Order of two Bloch levels at Γ in a rectangular lattice with plane group p2mg

A particle in the infinite continuum has H = −∇² + V, with

V = −2 C₁ − 1.5 C₂
C₁ = sin x sin y
C₂ = sin x sin 2y

The coordinates are the phases bᵢ·r of the cell's reciprocal basis, so ∇² = ∂x² + 0.75∂y², with energies in units of ħ²b₁²/2m. Reciprocal vectors G = (h, j) have integer entries, and |G|² = h² + 0.75j².

At Bloch vector k = (0, 0), sector A is even under (x, y) → (−x + π, y), and odd under (−x, −y). Sector B is even under (−x, −y) and (−x + π, y). Bound their lowest levels, E_A and E_B, and Δ = E_B − E_A.

Bounds are rounded outwards (lower ones down, upper ones up). Percentages, and bounds on Δ for this V, come from the printed numbers.

Term by term V ≥ −(2×1 + 1.5×1) = −3.5, and subdividing the cell proves V ≥ v = −3.05.

Sector A has symmetrized waves of kinetic energy 0.75, 1, 1.75, …, of which eight are needed.

function | kinetic energy t | mean square
f₁ = sin y | 0.75 | 1/2
f₂ = sin x | 1 | 1/2
f₃ = sin x cos y | 1.75 | 1/4
f₄ = sin 2y | 3 | 1/2
f₅ = sin x cos 2y | 4 | 1/4
f₆ = cos 2x sin y | 4.75 | 1/4
f₇ = cos 2x sin 2y | 7 | 1/4
f₈ = sin x cos 3y | 7.75 | 1/4

C₁f₁ = (1/2) f₂ − (1/2) f₅
C₂f₁ = (1/2) f₃ − (1/2) f₈
Vf₁ = −f₂ − 0.75 f₃ + f₅ + 0.75 f₈
C₁f₂ = (1/2) f₁ − (1/2) f₆
C₂f₂ = (1/2) f₄ − (1/2) f₇
Vf₂ = −f₁ − 0.75 f₄ + f₆ + 0.75 f₇

So f₁ has energy θ = 0.75, and squared couplings (after normalization) w₂ = 1² = 1, w₃ = 0.75²/2 = 0.28125, w₅ = 1²/2 = 0.5 and w₈ = 0.75²/2 = 0.28125. Orthogonal to f₁ and f₂, H ≥ t + v ≥ 1.75 − 3.05 = −1.3. So E = −1.5 is a lower bound if the Schur complement of H − E on f₁ and f₂ is nonnegative. Each other function lowers that by at most the product of its couplings over t + v − E, which leaves 1/2 × [[a, b], [b, c]], with
a = 2.25 − 0.28125/0.2 − 0.5/2.45 − 0.28125/6.2 ≥ 0.594
c = 2.5 − 0.5625/1.45 − 0.5/3.2 − 0.28125/5.45 ≥ 1.904
b = −1
As a > 0 and ac ≥ b², E_A ≥ −1.5. From above, f₁ + u f₂ has energy (0.75 − 2 u + u²)/(1 + u²), and u = 0.88 gives E_A ≤ −0.13.

Sector B starts at t = 0, 0.75, 1.75, …, of which ten are needed.

function | t | mean square
g₁ = 1 | 0 | 1
g₂ = cos y | 0.75 | 1/2
g₃ = sin x sin y | 1.75 | 1/4
g₄ = cos 2y | 3 | 1/2
g₅ = cos 2x | 4 | 1/2
g₆ = sin x sin 2y | 4 | 1/4
g₇ = cos 2x cos y | 4.75 | 1/4
g₈ = cos 3y | 6.75 | 1/2
g₉ = cos 2x cos 2y | 7 | 1/4
g₁₀ = cos 2x cos 3y | 10.75 | 1/4

C₁g₁ = g₃
C₂g₁ = g₆
Vg₁ = −2 g₃ − 1.5 g₆
C₁g₃ = (1/4) g₁ − (1/4) g₄ − (1/4) g₅ + (1/4) g₉
C₂g₃ = (1/4) g₂ − (1/4) g₇ − (1/4) g₈ + (1/4) g₁₀
Vg₃ = −0.5 g₁ − 0.375 g₂ + 0.5 g₄ + 0.5 g₅ + 0.375 g₇ + 0.375 g₈ − 0.5 g₉ − 0.375 g₁₀

Here θ = 0, and w₃ = 2²/4 = 1 and w₆ = 1.5²/4 = 0.5625. Keeping g₁ and g₃, with E = −2.39 below 0.75 − 3.05:
a = 2.39 − 0.5625/3.34 ≥ 2.221
c = 1.035 − 0.0703125/0.09 − 0.125/2.34 − 0.125/3.34 − (9/256)/4.09 − 0.0703125/6.09 − 0.0625/6.34 − (9/256)/10.09 ≥ 0.129
b = −0.5
As a > 0 and ac ≥ b², E_B ≥ −2.39. From above, g₁ + u g₃ has energy (−u + 0.4375 u²)/(1 + 0.25 u²), and u = 0.91 gives E_B ≤ −0.45.

So far −2.26 ≤ Δ ≤ 1.05, which leaves the order open. Now let P project on a sector's n functions of least kinetic energy, listed above or not. Ritz's upper bound ignores the rest. Schur's lower bound keeps the couplings to them, but lowers V to −3.05 among them. Aronszajn's lowers W = V + 3.05 ≥ 0 to WP(PWP)⁻¹PW, and also bounds the second level, which Temple's inequality needs.

sector | n | Ritz (upper) | Schur | Aronszajn | Temple | (upper − best lower)/splitting | time
A | 1 | 0.75 | −2.42 | −2.08 | no bound | 1360% | 4 ms
A | 3 | −0.21 | −1.05 | −0.81 | −3.67 | 288% | 3 ms
A | 7 | −0.462 | −0.571 | −0.559 | −0.743 | 47% | 3 ms
A | 16 | −0.53631 | −0.53711 | −0.53706 | −0.54212 | 0.36% | 4 ms
A | 37 | −0.53697034 | −0.53697049 | −0.53697049 | −0.53697288 | 7.2×10⁻⁵% | 5 ms
B | 1 | 0.00 | −2.31 | −2.31 | no bound | 1110% | 2 ms
B | 3 | −0.49 | −1.05 | −0.92 | −2.62 | 207% | 3 ms
B | 7 | −0.708 | −0.766 | −0.758 | −0.945 | 24% | 3 ms
B | 16 | −0.74454 | −0.74518 | −0.74516 | −0.75173 | 0.30% | 4 ms
B | 36 | −0.74508252 | −0.74508263 | −0.74508263 | −0.74508541 | 5.3×10⁻⁵% | 5 ms

Hence −0.20811229 ≤ Δ ≤ −0.20811203, and B is lower. Among all the levels at this k (uncertified), E_A is band 2 and E_B is band 1.

First-order perturbation theory gives Δ = −0.75. Second order gives 0.75 − 1/0.25 − 0.28125/1 − 0.5/3.25 − 0.28125/7 ≈ −3.725 for A, which is provably too low, by about 1532% of |Δ|. For B it gives 0 − 1/1.75 − 0.5625/4 ≈ −0.712, which is provably too high, by about 16% of |Δ|.

By Hellmann–Feynman, ⟨C⟩ is a level's slope in that term's amplitude. Every term has mean 0 in f₁ and g₁. The means in the converged states are uncertified, and the last column is proved.

term | mean in state A | in state B | Δ without the term
C₁ | 0.60 | 0.49 | [−0.612, −0.611]
C₂ | 0.34 | 0.29 | [−0.251, −0.250]